Density-matrix bounds for H₂NO and NO at infinite separation

A is the aminoxyl radical (H₂NO). The model geometry is Cs, with these bond lengths in Å: N–O 1.26; each N–H 1.02. Angles: H1–N–H2 118°, H1–N–O 120°. H_A is its Coulomb Hamiltonian in the natural orbitals of a ²A′ CASSCF(7,6)/cc-pVDZ solution (Cs labels), with 5 inner orbitals (4 a′, 1 a″) kept full. It is counted from the determinant with occupations |222100⟩, at −130.3970 hartree.
1 (a′): π(N–O); N 2p 68%, O 2p 30%
2 (a′): σ(N–H); H 1s 35%, N 2s 35%
3 (a″): σ(N–H); N 2p 58%, H 1s 40%
4 (a′): π*(N–O); O 2p 70%, N 2p 29%
5 (a′): σ*(N–H); H 1s 59%, N 2s 23%
6 (a″): σ*(N–H); H 1s 56%, N 2p 35%

B is nitric oxide (NO). The bond length is set to 1.14 Å. H_B is its Coulomb Hamiltonian in the natural orbitals of a ²B₁ CASSCF(5,4)/cc-pVTZ solution (C2v labels), with 5 inner orbitals (5 a₁) kept full. It is counted from the determinant with occupations |2210⟩, at −129.2878 hartree.
7 (b₁): π; O 2p 69%, N 2p 30%
8 (b₂): π; O 2p 63%, N 2p 36%
9 (b₁): π*; N 2p 69%, O 2p 30%
10 (b₂): π*; N 2p 62%, O 2p 36%

E is the lowest energy, in millihartree (mEh), of H = H_A + H_B with 12 electrons, in any spin and shared in any way between these fixed orbitals. This finite model is defined by its integrals in double precision, and its lower bounds say nothing about the continuum. Does a lower bound for the whole equal the sum of those for the parts?

Energy bounds are rounded outwards (lower ones down, upper ones up). The gaps and percentages that follow come from the printed numbers.

⟨H⟩ is linear in the one- and two-electron density matrices (the moments), so its minimum under conditions that every state obeys is a lower bound, here certified in interval arithmetic. The minimizing moments are called the optimum. With annihilators a, occupations n = a†a and their total N, ⟨Y†Y⟩ ≥ 0 for any linear combination Y of monomials aa (D), a†a† (Q) or a†a (G). For aaa (T1) or a†aa (T2), the three-electron terms cancel in ⟨Y†Y + YY†⟩ ≥ 0. T2′ is ⟨Y†Y + CC†⟩ ≥ 0, where C is of type a†aa and Y adds single annihilators to it.

With 7 electrons, A's lowest doublet has the leading weights |222100⟩ 0.979, |211111⟩ 0.0076, |220102⟩ 0.0045, |202120⟩ 0.0032. With 5 electrons, B's lowest doublet has the leading weights |2210⟩ 0.948, |2012⟩ 0.028, |1121⟩ 0.021, |1022⟩ 0.0012. H conserves N_A, the number of electrons on A, so each part can be bounded alone at each charge, by DQG from below and full CI from above.
N_A | charges | spins of the trial states | E_A in | E_B in | sum in
5 | H₂NO²⁺ + NO²⁻ | 1/2, 1/2 | [1246.9, 1252.6] | [940.4, 940.5] | [2187.3, 2193.1]
6 | H₂NO⁺ + NO⁻ | 0, 0 | [255.9, 262.3] | [146.2, 146.3] | [402.1, 408.6]
7 | H₂NO + NO | 1/2, 1/2 | [−48.674, −44.942] | [−67.053, −63.106] | [−115.727, −108.048]
8 | H₂NO⁻ + NO⁺ | 0, 0 | [135.9, 136.9] | [286.4, 291.3] | [422.3, 428.2]
9 | H₂NO²⁻ + NO²⁺ | 1/2, 1/2 | [1132.1, 1135.6] | [1484.6, 1496.0] | [2616.7, 2631.6]
By the same method, the other splits lie above 5064. So −115.727 ≤ E ≤ −108.048, and this model's lowest split is H₂NO + NO. T1 and T2′ on each part raise the lower bound to −108.630. The trial energy of H₂NO⁺ + NO⁻ is 516.648 mEh higher. This transfer energy is not the real species', since the orbitals were optimized for H₂NO + NO, and favour those charges. The correlation energy, −E, is thus 108.048 mEh.

Now bound all 10 orbitals together, with spin-averaged moments and only ⟨X(N − 12)⟩ = 0 for X = 1 or a†a. The integer cuts are ⟨(N_A − j)(N_A − j − 1)⟩ ≥ 0 for whole j, which hold since no integer lies between j and j + 1. Gaps are to the numerically exact trial energy, −108.048. The last four columns are rounded, uncertified moments of each optimum.
conditions | E ≥ | gap over correlation energy | seconds | ⟨N_A⟩ | its variance | ⟨H_A⟩ | ⟨H_B⟩
DQ | −3897 | 3507% | 0.2 | 8.000 | −12.000 | −1768.3 | −2128.0
DQ, and variance ≥ 0 | −664 | 515% | 0.3 | 6.845 | 0.000 | −440.8 | −222.5
DQG | −117.38 | 8.6% | 0.6 | 6.989 | 0.002 | −48.4 | −69.0
DQG+T1 | −112.56 | 4.2% | 1.3 | 7.000 | 0.001 | −46.4 | −66.1
DQG, plus T1 and T2′ on each part | −109.144 | 1.0% | 1.8 | 7.000 | 0.000 | −45.1 | −64.1
DQG+T1+T2′ | −108.649 | 0.56% | 8.7 | 6.999 | 0.000 | −45.0 | −63.6
DQG and integer cuts | −117.20 | 8.5% | 0.5 | 6.998 | 0.002 | −48.6 | −68.6
DQG+T1+T2′ and integer cuts | −108.629 | 0.54% | 8.1 | 7.000 | 0.000 | −45.0 | −63.6

DQ allows a negative variance, which G forbids with Y = N_A − 8.000. Variance ≥ 0 alone brings 86% of G's gain. DQG on the whole is 1.653 mEh (1.5% of the correlation energy) below DQG on the parts. Its occupations are 1.99, 1.98, 1.98, 1.00, 0.02, 0.02, 1.97, 1.91, 1.01, 0.12, against 2.00, 1.98, 1.98, 1.00, 0.02, 0.02, 1.98, 1.92, 1.02, 0.08 in Ψ, the product of the two trial states, each averaged over its spin. The optimum has a fractional charge with less variance than any state could have: ⟨(N_A − 6)(N_A − 7)⟩ = 0.002 − 0.989×0.011 = −0.009. The integer cuts close 1.9% of the DQG gap, where T1 and T2′ close 94%. The line through A's lower bounds at 6 and 7 electrons passes under those at every other charge, shown or not, so H_A ≥ 255.9 − 304.574(N_A − 6). At ⟨N_A⟩ − 6 = 0.9891 that asks for −45.4, and the optimum's −48.4 breaks it. The line through B's lower bounds at 5 and 6 electrons passes under those at every other charge, shown or not, so H_B ≥ −67.053 + 213.253(N_B − 5). At ⟨N_B⟩ − 5 = 0.0109 that asks for −64.8, and the optimum's −69.0 breaks it.

The DQG optimum violates T1 across the two parts, for example on orbitals 4 [A: π*(N–O)] and 8 [B: π]. For Y = a₈↑a₄↓a₄↑ (braces are anticommutators), {Y†, Y} = n₄↑n₄↓n₈↑ + (1−n₄↑)(1−n₄↓)(1−n₈↑) = 1 − n₄↑ − n₄↓ − n₈↑ + n₄↑n₄↓ + n₄↑n₈↑ + n₄↓n₈↑ has the mean 0.002 in Ψ, but −0.006 in that optimum. Adding this inequality gives E ≥ −117.34, closing 0.4% of the gap.

The DQG optimum violates T2 across the two parts, for example on orbitals 4 [A: π*(N–O)] and 10 [B: π*]. For Y = a†₁₀↓a₄↓a₄↑, {Y†, Y} = n₄↑n₄↓(1−n₁₀↓) + (1−n₄↑)(1−n₄↓)n₁₀↓ = n₁₀↓ + n₄↑n₄↓ − n₄↑n₁₀↓ − n₄↓n₁₀↓ has the mean 0.002 in Ψ, but −0.007 in that optimum. Adding this inequality gives E ≥ −117.35, closing 0.3% of the gap. Some tries that closed less are left out.